Order of two Bloch levels at H in a body-centred cubic lattice with space group I432

A particle in the infinite continuum has H = −∇² + V, with

V = −3 C₁ − C₂
C₁ = cos 2x cos 2y cos 2z
C₂ = sin 3x sin 2y sin z − sin 3x sin y sin 2z + cyclic

Lengths are in units of a/2π and energies of (2πħ/a)²/2m, for a cube of side a. Reciprocal vectors G = (h, j, l) have integer entries with h + j + l even, and |G|² = h² + j² + l².

At Bloch vector k = (1, 0, 0), sector A is even under (x, y, z) → (−x, −z, −y) and (−z, y, x). Sector B is odd under (−x, −y, z) and (−x, z, y). Bound their lowest levels, E_A and E_B, and Δ = E_B − E_A. “+ cyclic” adds the two images, under x → y → z → x, of all the terms before it in its sum.

Bounds are rounded outwards (lower ones down, upper ones up), and each term in a sum's upper bound is rounded up. Percentages, and bounds on Δ for this V, come from the printed numbers.

Term by term V ≥ −(3×1 + 1×6) = −9, and subdividing the cell proves V ≥ v = −3.01.

Sector A has symmetrized waves of kinetic energy 1, 3, 5, …, of which four are needed.

function | kinetic energy t | mean square
f₁ = cos x + cos y + cos z | 1 | 3/2
f₂ = cos 2x cos 2y cos z + cyclic | 9 | 3/8
f₃ = cos 3x cos 2y cos 2z + cyclic | 17 | 3/8
f₄ = sin 4x sin 2y sin z − sin 4x sin y sin 2z + cyclic | 21 | 3/4

C₁f₁ = (1/2) f₂ + (1/2) f₃
C₂f₁ = (1/2) f₄
Vf₁ = −1.5 f₂ − 1.5 f₃ − 0.5 f₄

So f₁ has energy θ = 1, and squared couplings (after normalization) w₂ = 1.5²/4 = 0.5625, w₃ = 1.5²/4 = 0.5625 and w₄ = 0.5²/2 = 0.125. Orthogonal to f₁, H ≥ t + v ≥ 3 − 3.01 = −0.01. By the Schur complement, any E below −0.01 with Σ w/(t + v − E) ≤ θ − E is a lower bound. At E = −0.02 the sum is 0.5625/6.01 + 0.5625/14.01 + 0.125/18.01 ≤ 0.094 + 0.041 + 0.007 = 0.142, and θ − E = 1.02, so E_A ≥ −0.02. Temple's inequality gives nothing from f₁, since −0.01, the bound on the sector's second level, doesn't exceed θ. V averages 0 in f₂, so f₁ + u f₂ has energy (1 − 0.75 u + 2.25 u²)/(1 + 0.25 u²), and u = 0.19 gives E_A ≤ 0.94.

Sector B starts at t = 1, 3, 5, …, of which nine are needed.

function | t | mean square
g₁ = sin x | 1 | 1/2
g₂ = cos 2x sin 2y sin z − cos 2x sin y sin 2z | 9 | 1/4
g₃ = sin x cos 2y cos 2z | 9 | 1/8
g₄ = cos x sin 3y sin z − cos x sin y sin 3z | 11 | 1/4
g₅ = sin 3y sin 2z − sin 2y sin 3z | 13 | 1/2
g₆ = sin 3x cos 2y cos 2z | 17 | 1/8
g₇ = cos 2x sin 3y sin 2z − cos 2x sin 2y sin 3z | 17 | 1/4
g₈ = cos 3x sin 3y sin z − cos 3x sin y sin 3z | 19 | 1/4
g₉ = cos 4x sin 2y sin z − cos 4x sin y sin 2z | 21 | 1/4

C₁g₁ = −(1/2) g₃ + (1/2) g₆
C₂g₁ = (1/2) g₂ − (1/2) g₄ + (1/2) g₅ − (1/2) g₇ + (1/2) g₈ − (1/2) g₉
Vg₁ = −0.5 g₂ + 1.5 g₃ + 0.5 g₄ − 0.5 g₅ − 1.5 g₆ + 0.5 g₇ − 0.5 g₈ + 0.5 g₉

Here θ = 1, and w₂ = 0.5²/2 = 0.125, w₃ = 1.5²/4 = 0.5625, w₄ = 0.5²/2 = 0.125, w₅ = 0.5² = 0.25, w₆ = 1.5²/4 = 0.5625, w₇ = 0.5²/2 = 0.125, w₈ = 0.5²/2 = 0.125 and w₉ = 0.5²/2 = 0.125. E must stay below 3 − 3.01 = −0.01. At E = −0.02 the sum is 0.6875/6.01 + 0.125/8.01 + 0.25/10.01 + 0.6875/14.01 + 0.125/16.01 + 0.125/18.01 ≤ 0.115 + 0.016 + 0.025 + 0.050 + 0.008 + 0.007 = 0.221, and θ − E = 1.02, so E_B ≥ −0.02. Temple fails, as −0.01 ≤ θ. V averages 0 in g₃, so g₁ + u g₃ has energy (1 + 0.75 u + 2.25 u²)/(1 + 0.25 u²), and u = −0.19 gives E_B ≤ 0.94.

So far −0.96 ≤ Δ ≤ 0.96, which leaves the order open. Now let P project on a sector's n functions of least kinetic energy, listed above or not. Ritz's upper bound ignores the rest. Schur's lower bound keeps the couplings to them, but lowers V to −3.01 among them. Aronszajn's lowers W = V + 3.01 ≥ 0 to WP(PWP)⁻¹PW, and also bounds the second level, which Temple's inequality needs.

sector | n | Ritz (upper) | Schur | Aronszajn | Temple | (upper − best lower)/splitting | time
A | 1 | 1.00 | −0.02 | −0.02 | no bound | 1612% | 3 ms
A | 3 | 1.00 | 0.84 | 0.84 | 0.16 | 253% | 3 ms
A | 7 | 0.930 | 0.877 | 0.878 | 0.477 | 82% | 3 ms
A | 16 | 0.88693 | 0.88670 | 0.88670 | 0.88248 | 0.36% | 4 ms
A | 37 | 0.886745 | 0.886723 | 0.886723 | 0.886059 | 0.035% | 7 ms
A | 82 | 0.88672461 | 0.88672460 | 0.88672460 | 0.88672424 | 1.6×10⁻⁵% | 16 ms
B | 1 | 1.00 | −0.02 | −0.02 | no bound | 1612% | 3 ms
B | 5 | 1.00 | 0.75 | 0.77 | 0.06 | 363% | 4 ms
B | 12 | 0.902 | 0.804 | 0.809 | 0.369 | 147% | 5 ms
B | 30 | 0.82423 | 0.82334 | 0.82337 | 0.81275 | 1.4% | 8 ms
B | 74 | 0.82358 | 0.82342 | 0.82342 | 0.82069 | 0.25% | 22 ms
B | 165 | 0.82343064 | 0.82343042 | 0.82343042 | 0.82342344 | 0.00035% | 76 ms

Hence −0.06329419 ≤ Δ ≤ −0.06329396, and B is lower. Among all the levels at this k (uncertified), E_A is band 6 and E_B is shared by bands 1 to 3.

First-order perturbation theory gives Δ = 0, missing the splitting. Second order gives 1 − 0.5625/8 − 0.5625/16 − 0.125/20 ≈ 0.8883 for A, which is provably too high, by about 2.5% of |Δ|. For B it gives 1 − 0.6875/8 − 0.125/10 − 0.25/12 − 0.6875/16 − 0.125/18 − 0.125/20 ≈ 0.8246, which is provably too high, by about 1.8% of |Δ|.

With λV in place of V, the two unrounded second-order sums predict Δ ≈ −0.06372 λ².

λ | predicted | certified Δ
−1 | −0.0637 | [−0.0631, −0.0630]
0.25 | −0.00398 | [−0.00399, −0.00398]
0.5 | −0.0159 | [−0.0160, −0.0159]
1 | −0.0637 | [−0.0633, −0.0632]
2 | −0.255 | [−0.243, −0.242]
4 | −1.02 | [−0.770, −0.769]